Weighted clusters for the spin-1/2 XXZ model on the Cairo pentagonal lattice, J = (1, −0.2), Δ = 0.5

Spins 1/2 sit on the infinite Cairo pentagonal lattice (the dual of the tiling 3².4.3.4). Its 2D cell has six sites (A1, A2, B1 to B4), and B2(0,−1) is B2 shifted by (0,−1) cells. Each cell's ten bonds form two symmetry classes:
class 1, J₁ = 1: A1–B1, A1–B2(0,−1), A1–B3, A1–B4, A2–B1(1,0), A2–B2, A2–B3, A2–B4(1,1) (making a connected net)
class 2, J₂ = −0.2: B1–B2, B3–B4(1,0) (making dimers)
H = Σ J (SˣᵢSˣⱼ + SʸᵢSʸⱼ + Δ SᶻᵢSᶻⱼ) counts each bond once, with Δ = 0.5 and ħ = 1. Bound the ground-state energy per site, e.

Bounds are rounded outwards (lower ones down, upper ones up). Unless stated otherwise, gaps and percentages come from the printed numbers.

Let t₁, t₂ be the means of ⟨SˣSˣ + SʸSʸ⟩ over each class and z₁, z₂ those of ⟨SᶻSᶻ⟩ over each class. Then e = (4/3)t₁ − (1/15)t₂ + (2/3)z₁ − (1/30)z₂. One bond splits by its total Sᶻ, with levels −0.625, 0.375, 0.125 in class 1; −0.075, 0.125, −0.025 in class 2. Term by term, e ≥ −(4/3) × 0.625 − (1/3) × 0.075 > −0.8584.

Any state bounds e from above. These repeat a unit along the given cell vectors, perhaps with commuting or disjoint gates on top, so that interval arithmetic can evaluate them on the infinite lattice.
optimized unit | repeated by | e ≤
six unentangled spins | (1,0) (0,1) | −0.35 + 10⁻⁶
six spins with 10 commuting gates exp(−iθSᶻSᶻ), one a bond, in local axes | (1,0) (0,1) | −0.4286
two 12-site clusters | (2,0) (0,2) | −0.4136
one 12-site cluster joined by three 4-site gates | (1,1) (1,−1) | −0.4327

For Anderson's cluster bound, spread one cell's total couplings, 8 for t₁, −0.4 for t₂, 4 for z₁ and −0.2 for z₂, over the matching terms in a cluster, to make an operator W. Averaged over its symmetry copies, ⟨W⟩ = 6e in the ground state, so e ≥ λ/6 for its lowest eigenvalue λ. The weights can be tuned, and other terms added with weights that cancel over equivalent places, since neither changes that average. These are six of 50 clusters tried with tuned weights, each the best trade-off of bound and simplicity in its size range, except V, picked as a weaker contrast:
I, A1 with three of its four neighbours and one further site: A1, B1, B2(0,−1), B3, B1(0,−1)
II, a class-1 bond with its five neighbours: A1, B1, B2, B3, B4, A2(−1,0), B2(0,−1)
III, B1 with two of its three neighbours and six further sites: B1, A1, A2(−1,0), B4, B3(−1,0), B3, B4(0,1), B2(−1,0), B2(0,−1)
IV, B1 with its three neighbours and eight further sites: B1, B2, A1, A2(−1,0), B3, B4(0,1), A2, A1(0,1), B4, B3(−1,0), B2(−1,0), B2(0,−1)
V, a class-2 bond with its four neighbours and six further sites: B1, B2, A1, A2, A1(0,1), A2(−1,0), B3, B4(0,1), B4, B3(−1,0), B3(0,1), B4(1,1)
VI, B1 with its three neighbours and ten further sites: B1, B2, A1, A2(−1,0), B3, B4(0,1), A2, A1(0,1), B4, B3(−1,0), B2(−1,0), B2(0,−1), A1(−1,0), A2(−1,−1)

The table has certified lower bounds on e, with the number of free weights in brackets. The gap is from a row's best bound to the best trial state's energy, relative to that energy's magnitude, 0.4327.
cluster | sites | bonds by class | equal weights | tuned weights | added pair terms | added four-site terms | gap | seconds
I | 5 | 3+1 | −0.5074 | −0.5073 (4) | −0.5073 (6) | none free | 17% | 0.1
II | 7 | 5+1 | −0.4966 | −0.4633 (8) | −0.4562 (22) | −0.4557 (60) | 5.3% | 0.5
III | 9 | 8+1 | −0.4594 | −0.4558 (6) | −0.4522 (14) | not run | 4.5% | 0.4
IV | 12 | 12+2 | −0.4750 | −0.4507 (12) | −0.4457 (40) | not run | 3.0% | 3
V | 12 | 12+3 | −0.4807 | −0.4718 (6) | −0.4712 (12) | not run | 8.9% | 1
VI | 14 | 14+2 | −0.4929 | −0.4488 (14) | −0.4437 (60) | not run | 2.5% | 33
On VI, tuned weights close 73% of the gap from −0.4929 and added pair terms 8.5%. The 9 sites of III beat the 12 of V by 0.019.

Number the sites of IV from 1 to 12. Each row's terms share its weight evenly.
for | terms | equal weight | mean in a ground state of that W | tuned weight
t₁ | 1–3, 1–4 | 4/3 | −0.274 | 3.84
t₁ | 2–7, 2–8 | 4/3 | −0.302 | 0.07
t₁ | 3–5, 4–6 | 4/3 | −0.243 | 1.68
t₁ | 3–9, 4–10 | 4/3 | −0.308 | 1.28
t₁ | 3–12, 4–11 | 4/3 | −0.322 | 1.19
t₁ | 5–7, 6–8 | 4/3 | −0.356 | −0.06
t₂ | 1–2 | −0.2 | 0.200 | −0.62
t₂ | 9–10 | −0.2 | 0.270 | 0.22
z₁ | 1–3, 1–4 | 2/3 | −0.061 | 0.04
z₁ | 2–7, 2–8 | 2/3 | −0.109 | 0.15
z₁ | 3–5, 4–6 | 2/3 | −0.056 | 0.87
z₁ | 3–9, 4–10 | 2/3 | −0.078 | 1.19
z₁ | 3–12, 4–11 | 2/3 | −0.087 | 1.41
z₁ | 5–7, 6–8 | 2/3 | −0.139 | 0.34
z₂ | 1–2 | −0.1 | −0.015 | −0.37
z₂ | 9–10 | −0.1 | −0.051 | 0.17
Equal weights let t₁ be −0.356 on 5–7 but −0.243 on the equivalent 3–5. Tuning gives these two terms the weights −0.030 and 0.84, and both means become −0.290 in a mixture of the tuned W's lowest states. For total Sᶻ = 0, 1, 2, 3, 4, W's lowest levels are −2.7049, −2.6981, −2.6390, −2.5154, −2.2886, and no other sector goes below the least of them. With these rounded weights, interval Cholesky factorization proves W ≥ −2.7050, so e ≥ −0.4509. The table's −0.4507 comes from a separate certificate, with the weights tuned to seven decimals.

That optimum still tells apart operators that the lattice makes equivalent. Added terms equalize the sets (a), (b) and (c) in turn, each the best of up to four tried, using five of the 28 further free weights.
set | added terms | mean just before its turn | weight
(a) | SˣSˣ + SʸSʸ on 3–6, 4–5 | −0.198 | 0.438
(a) | SˣSˣ + SʸSʸ on 5–8, 6–7 | −0.219 | −0.177
(a) | SˣSˣ + SʸSʸ on 7–12, 8–11 | −0.260 | −0.261
(b) | Sᶻ₁Sᶻ₇, Sᶻ₁Sᶻ₈ | −0.014 | −0.51
(b) | Sᶻ₂Sᶻ₃, Sᶻ₂Sᶻ₄ | −0.001 | 0.068
(b) | Sᶻ₃Sᶻ₁₀, Sᶻ₄Sᶻ₉ | 0.009 | 0.442
(c) | Sᶻ₃Sᶻ₁₁, Sᶻ₄Sᶻ₁₂ | 0.009 | 0.109
(c) | Sᶻ₇Sᶻ₉, Sᶻ₈Sᶻ₁₀ | −0.064 | −0.109
The 16 earlier weights are now 3.071, 0.059, 1.923, 1.248, 1.112, 0.587, −0.656, 0.256, 0.511, 0.215, 0.857, 1.207, 1.403, −0.193, −0.495, 0.295. With this rounding, W ≥ −2.6866, so e ≥ −0.4478, a gain of 0.0031. With unrounded weights, the three steps bring 51%, 31% and 18% of the gain. The table's −0.4457 comes from a separate certificate, with all 40 free weights tuned to seven decimals.

The best lower bound is the table's entry for VI with added pair terms, whose certificate isn't printed. So −0.4437 ≤ e ≤ −0.4327, which is 0.0827 to 0.0937 below the unentangled state's −0.35. Quantum Monte Carlo on 864 sites at temperature 1/40 gives an uncertified −0.4349 ± 0.0001, 80% of the way from the lower bound to the upper.
uncertified mean | optimum of cluster VI | best trial state | difference × coefficient in e
t₁ | −0.2876 | −0.2789 | 0.0116
t₂ | 0.2331 | 0.2061 | 0.0018
z₁ | −0.0680 | −0.0708 | −0.0019
z₂ | −0.0213 | −0.0033 | −0.0006
The last column adds up to 0.0109, which differs from cluster VI's gap of 0.0110 owing to rounding.

Retuning cluster IV, without added terms, at other values of Δ gives these bounds, beside its uncertified means:
Δ | e ≥ | t₁ | t₂ | z₁ | z₂
−0.1 | −0.4005 | −0.29 | 0.26 | −0.06 | −0.03
0.1 | −0.4157 | −0.29 | 0.25 | −0.06 | −0.03
0.3 | −0.4324 | −0.29 | 0.24 | −0.07 | −0.02
0.7 | −0.4706 | −0.29 | 0.23 | −0.08 | −0.02
0.9 | −0.4921 | −0.28 | 0.22 | −0.09 | −0.01
1.3 | −0.5757 | −0.18 | 0.03 | −0.19 | 0.18
Used as a trial state at another Δ, the original ground state has energy e + ((4/3)z₁ − (1/15)z₂)(Δ − 0.5), which can't be below that row's bound. Since e ≤ −0.4327, Δ = 0.9 gives (4/3)z₁ − (1/15)z₂ ≥ (−0.4921 + 0.4327)/0.4 ≥ −0.149 and Δ = −0.1 gives (4/3)z₁ − (1/15)z₂ ≤ (−0.4005 + 0.4327)/(−0.6) ≤ −0.053.